Choosing moments to bound the energy of a seven-site cluster with nine bonds in the attractive Hubbard model

The seven sites have one orbital each, and the nine bonds are 1–2–3–4–5, 1–5, 1–7, 2–4, 2–5 and 2–6. The Hamiltonian is H = −t Σ hᵢⱼ + U Σ nᵢ↑nᵢ↓, where hᵢⱼ = Σσ (c†ᵢσ cⱼσ + h.c.) hops along a bond. Here t = −1 and U = −4, so energies are in units of |t|.

E₀ is the lowest energy of this finite lattice model with nine electrons. Which of 11 families of constraints raise a lower bound on it most?

Bounds are rounded outwards (lower ones down, upper ones up). Unless stated otherwise, gaps and percentages come from the printed numbers.

The one-electron levels are −1.923, −1.685, −0.858, 0, 0.333, 1.049 and 3.084, so nine free electrons leave an open shell, with one in the orbital at 0.333, at a total of −8.60. With the interaction, the best determinant found gives E₀ ≤ −20.793, and a Lanczos vector of spin 1/2 over 735 determinants gives E₀ ≤ −21.451. Their difference, 0.658, serves as the correlation energy.

A ground state chosen with total Sᶻ = ½ makes the matrix ⟨A†B⟩ positive semidefinite for A, B in any list of operators, and has ⟨A†(Σnᵢ − 9)⟩ = ⟨A†(Sᶻ − ½)⟩ = 0, so the least ⟨H⟩ under these conditions is a lower bound. The first list has 1, cᵢσ, nᵢ, nᵢ↑nᵢ↓, cᵢ↑cᵢ↓, the spins Sᵢ and their adjoints. There are 294 unknown moments, and the bound is −24.601, which up to rounding is the free value plus U for four pairs. No state has the optimal moments found. They make site 1 empty, single and double with probabilities p₀ = 0.4875, p₁ = 0.0005 and p₂ = 0.5120, for which Cauchy–Schwarz limits √(⟨h₁₂⟩² + ⟨h₁₅⟩² + ⟨h₁₇⟩²) to √(8p₁)(√p₀ + √p₂) = 0.09, yet they have √(0.601² + 1.023² + 1.521²) = 1.93.

At site 1 the equations of motion are
  [c₁↑, H] = c₂↑ + c₅↑ + c₇↑ − 4n₁↓c₁↑,
  [n₁↓c₁↑, H] = −4n₁↓c₁↑ + (n₁↓c₂↑ − S⁻₁c₂↓ + c†₂↓c₁↑c₁↓) + (n₁↓c₅↑ − S⁻₁c₅↓ + c†₅↓c₁↑c₁↓) + (n₁↓c₇↑ − S⁻₁c₇↓ + c†₇↓c₁↑c₁↓).
They suggest some of these 11 candidates, each taken together with adjoints, spin-rotated images and i ↔ j:
- Hubbard operators: nᵢ↓cᵢ↑ on the 7 sites
- bond hops: c†ᵢσ cⱼσ′ on the 9 bonds
- bond pairs: cᵢσ cⱼσ′ on the 9 bonds
- spin-dressed electrons: Sᶻᵢcⱼ↑ + S⁻ᵢcⱼ↓ on the 9 bonds
- charge-dressed electrons: nᵢcⱼ↑ on the 9 bonds
- pair-dressed holes: c†ⱼ↓cᵢ↑cᵢ↓ on the 9 bonds
- electron triples: cᵢ↑cᵢ↓cⱼ↑ on the 9 bonds
- spin twists: Sᵢ×Sⱼ on the 9 bonds
- distant charge dressings: nᵢcₖ↑ on the 9 pairs i, k two bonds apart
- two-site density matrices: ρ ⪰ 0 on the 9 bonds
- three-site density matrices: ρ ⪰ 0 on the 14 connected triples

Each round tries every candidate left. The table gives the share of the remaining gap that it closes, and the best is kept. A row ends when its family is kept, and too large means over 3500 moments. We stop after four rounds. Figures for sets whose bounds aren't printed use unrounded values.

candidate | round 1 | round 2 | round 3 | round 4
Hubbard operators | 73% | 54%
bond hops | 70% | 35% | 16% | 13%
bond pairs | 0% | 14% | 5% | 3%
spin-dressed electrons | 47% | 20% | 16% | 21%
charge-dressed electrons | 0% | 22% | 23% | 34%
pair-dressed holes | 0% | 34% | 32%
electron triples | 0% | 8% | 3% | 3%
spin twists | 0% | 1% | 0.4% | <0.1%
distant charge dressings | 0% | 1% | 7% | too large
two-site density matrices | 47% | 0% | 0% | 0%
three-site density matrices | 74%

round | added | moments | largest block | seconds for the kept set | E₀ ≥ | gap/correlation energy
1 | three-site density matrices | 2712 | 20 | 11 | −22.283 | 126%
2 | Hubbard operators | 2730 | 20 | 12 | −21.833 | 58%
3 | pair-dressed holes | 2970 | 32 | 15 | −21.710 | 39%
4 | charge-dressed electrons | 3442 | 50 | 22 | −21.622 | 26%

The pair-dressed holes work together with the three-site density matrices: they raise the bound by under 0.001 in round 1, but by 0.283 in round 2. Once the three-site density matrices are in, the gain from Hubbard operators falls from 2.304 to 0.450. Leaving one family out of the final set multiplies its gap by 1.61 (three-site density matrices), 2.6 (Hubbard operators), 1.73 (pair-dressed holes) and 1.51 (charge-dressed electrons).

Here are some uncertified moments of the optima found, beside the trial state's.

moment | round 1 | round 2 | round 4 | trial state
⟨n₁⟩ | 1.079 | 1.073 | 1.078 | 1.058
⟨n₂⟩ | 1.234 | 1.236 | 1.248 | 1.294
⟨n₃⟩ | 1.338 | 1.280 | 1.262 | 1.114
⟨n₄⟩ | 1.214 | 1.320 | 1.345 | 1.362
⟨n₅⟩ | 1.329 | 1.365 | 1.380 | 1.517
⟨n₁↑n₁↓⟩ | 0.388 | 0.385 | 0.385 | 0.369
⟨n₂↑n₂↓⟩ | 0.473 | 0.447 | 0.448 | 0.473
⟨n₃↑n₃↓⟩ | 0.549 | 0.528 | 0.507 | 0.402
⟨n₄↑n₄↓⟩ | 0.468 | 0.517 | 0.530 | 0.534
⟨n₅↑n₅↓⟩ | 0.534 | 0.536 | 0.546 | 0.620
⟨h₁₂⟩ | −0.768 | −0.725 | −0.680 | −0.648
⟨h₁₅⟩ | −0.932 | −0.916 | −0.897 | −0.801
⟨h₁₇⟩ | −1.081 | −1.077 | −1.077 | −1.219
⟨h₂₃⟩ | −0.822 | −0.773 | −0.742 | −0.645
⟨h₂₄⟩ | −0.836 | −0.804 | −0.813 | −0.902
⟨S₁·S₂⟩ | −0.029 | −0.026 | −0.024 | −0.026
⟨S₁·S₅⟩ | −0.044 | −0.045 | −0.045 | −0.037
⟨S₁·S₇⟩ | −0.063 | −0.066 | −0.066 | −0.074
⟨S₂·S₃⟩ | −0.031 | −0.032 | −0.034 | −0.025

The mean occupations per one-electron orbital, each rounded on its own, are:

level | round 1 | round 2 | round 4 | trial state
−1.923 | 1.976 | 1.939 | 1.922 | 1.919
−1.685 | 1.952 | 1.922 | 1.923 | 1.918
−0.858 | 1.833 | 1.840 | 1.831 | 1.800
0.000 | 1.516 | 1.436 | 1.416 | 1.197
0.333 | 1.297 | 1.372 | 1.395 | 1.782
1.049 | 0.417 | 0.398 | 0.400 | 0.254
3.084 | 0.009 | 0.093 | 0.114 | 0.129

With the multipliers checked in interval arithmetic, the families kept give −21.622 ≤ E₀ ≤ −21.451. For other values of U, here is the bracket with the first list and Hubbard operators, and the share of it that one more family closes. Families that would need 1800 moments or more in the original model are left out.

U | −8 | −2 | 1 | 2 | 4 | 8 | 16
E₀ ≤ | −36.308 | −14.606 | −5.896 | −3.349 | 1.413 | 10.220 | 26.851
E₀ ≥ | −37.532 | −15.051 | −5.964 | −3.558 | 0.899 | 9.339 | 25.706
bond hops | 22% | 35% | 21% | 26% | 30% | 27% | 22%
bond pairs | 0% | 0% | 0% | 0% | 1% | 2% | 2%
spin-dressed electrons | 21% | 29% | 65% | 69% | 72% | 72% | 70%
charge-dressed electrons | 41% | 42% | 45% | 42% | 42% | 44% | 46%
pair-dressed holes | 39% | 38% | 35% | 32% | 28% | 20% | 12%
electron triples | 0% | 0% | 0% | 0% | 0% | 0% | 0%
spin twists | 0% | 0% | 0% | 0% | 0% | 0% | 0%
distant charge dressings | 17% | 20% | 26% | 22% | 18% | 12% | 8%
two-site density matrices | 30% | 26% | 16% | 21% | 28% | 33% | 34%